A heptomino in the magnetic field B = 3

· ■ · ·
· ■ ■ ·
■ ■ ■ ■

These unit squares have the origin at the picture's lower left corner. Bound the lowest eigenvalue λ₁ of the continuum (−i∇ − A)², with curl A = B and hard walls.

Bounds, including that on |A|, are rounded outwards (lower ones down, upper ones up). Percentages come from the printed bounds.

The flux is 3×7/2π = 3.34 quanta. Take A = B(−0.5y + 0.5, 0.5x − 1).

hull corner | A/B | squared
(0, 0) | (0.5, −1) | 1.25
(4, 0) | (0.5, 1) | 1.25
(4, 1) | (0, 1) | 1
(2, 3) | (−1, 0) | 1
(1, 3) | (−1, −0.5) | 1.25
(0, 1) | (0, −1) | 1

So |A| ≤ 1.12B, and by the triangle inequality no √λₙ moves faster than 1.12 per unit of B. If the bound so carried for level n exceeds Ritz value n − 1, Lehmann–Goerisch restores tight lower bounds below n. Each step thus spends at least one level. At B = 0, where Lehmann–Goerisch starts the chain from Liu's bound on a higher level, 4.3200 ≤ λ₁ ≤ 4.3204. Each row carries one bound to the next field, checks it against the Ritz value below it, and encloses λ₁ there.

at the old B | new B | carried bound | Ritz | λ₁
λ₂₈ ≥ 65.05 | 0.06 | (√65.05 − 0.0672)² ≥ 63.97 | λ₂₇ ≤ 62.57 | 4.320 to 4.321
λ₂₇ ≥ 62.00 | 0.16 | (√62.00 − 0.112)² ≥ 60.24 | λ₂₆ ≤ 59.57 | 4.321 to 4.323
λ₂₅ ≥ 57.88 | 0.18 | (√57.88 − 0.0224)² ≥ 57.53 | λ₂₄ ≤ 56.37 | 4.322 to 4.323
λ₂₄ ≥ 55.93 | 0.22 | (√55.93 − 0.0448)² ≥ 55.26 | λ₂₃ ≤ 54.40 | 4.323 to 4.324
λ₂₃ ≥ 53.93 | 0.48 | (√53.93 − 0.2912)² ≥ 49.73 | λ₂₂ ≤ 49.50 | 4.336 to 4.338
λ₂₁ ≥ 48.89 | 0.56 | (√48.89 − 0.0896)² ≥ 47.64 | λ₂₀ ≤ 47.28 | 4.342 to 4.344
λ₂₀ ≥ 46.98 | 0.62 | (√46.98 − 0.0672)² ≥ 46.06 | λ₁₉ ≤ 45.59 | 4.347 to 4.349
λ₁₉ ≥ 45.46 | 0.72 | (√45.46 − 0.112)² ≥ 43.96 | λ₁₈ ≤ 43.70 | 4.357 to 4.358
λ₁₇ ≥ 43.15 | 0.8 | (√43.15 − 0.0896)² ≥ 41.98 | λ₁₆ ≤ 41.47 | 4.366 to 4.367
λ₁₆ ≥ 41.24 | 0.86 | (√41.24 − 0.0672)² ≥ 40.38 | λ₁₅ ≤ 39.94 | 4.373 to 4.374
λ₁₅ ≥ 39.70 | 1.06 | (√39.70 − 0.224)² ≥ 36.92 | λ₁₄ ≤ 36.45 | 4.401 to 4.402
λ₁₄ ≥ 36.22 | 1.14 | (√36.22 − 0.0896)² ≥ 35.14 | λ₁₃ ≤ 34.74 | 4.414 to 4.415
λ₁₃ ≥ 34.60 | 1.36 | (√34.60 − 0.2464)² ≥ 31.76 | λ₁₂ ≤ 31.45 | 4.453 to 4.455
λ₁₂ ≥ 31.31 | 1.54 | (√31.31 − 0.2016)² ≥ 29.09 | λ₁₁ ≤ 28.87 | 4.491 to 4.492
λ₁₁ ≥ 28.77 | 1.74 | (√28.77 − 0.224)² ≥ 26.41 | λ₁₀ ≤ 26.29 | 4.538 to 4.539
λ₁₀ ≥ 26.07 | 1.86 | (√26.07 − 0.1344)² ≥ 24.71 | λ₉ ≤ 24.43 | 4.569 to 4.570
λ₉ ≥ 24.34 | 2.02 | (√24.34 − 0.1792)² ≥ 22.60 | λ₈ ≤ 22.49 | 4.613 to 4.614
λ₈ ≥ 22.35 | 2.36 | (√22.35 − 0.3808)² ≥ 18.89 | λ₇ ≤ 18.62 | 4.718 to 4.720
λ₇ ≥ 18.59 | 2.56 | (√18.59 − 0.224)² ≥ 16.70 | λ₆ ≤ 16.48 | 4.788 to 4.789
λ₆ ≥ 16.44 | 2.7 | (√16.44 − 0.1568)² ≥ 15.19 | λ₅ ≤ 15.00 | 4.840 to 4.841
λ₅ ≥ 14.97 | 2.88 | (√14.97 − 0.2016)² ≥ 13.45 | λ₄ ≤ 13.21 | 4.910 to 4.911
λ₄ ≥ 13.18 | 3 | (√13.18 − 0.1344)² ≥ 12.22 | λ₃ ≤ 11.15 | 4.95929 to 4.95981

After 22 steps with 1501 quintic functions (11 s), 4.95929 ≤ λ₁ ≤ 4.95981, a width of 0.081% of the magnetic shift, which is about 4.95981 − 4.3200 = 0.63981. Also 8.396 ≤ λ₂ ≤ 8.400 and 11.13 ≤ λ₃ ≤ 11.15. The Landau bound λ₁ ≥ B reaches 60% of λ₁, and the diamagnetic bound, which is the field-free 4.3200, reaches 87%. Uncertified, the field-free state has the position covariance C ≈ [0.178, −0.013; −0.013, 0.159], so its shift B² det C/tr C ≈ 0.751 in the best linear gauge is 1.17 times the true one.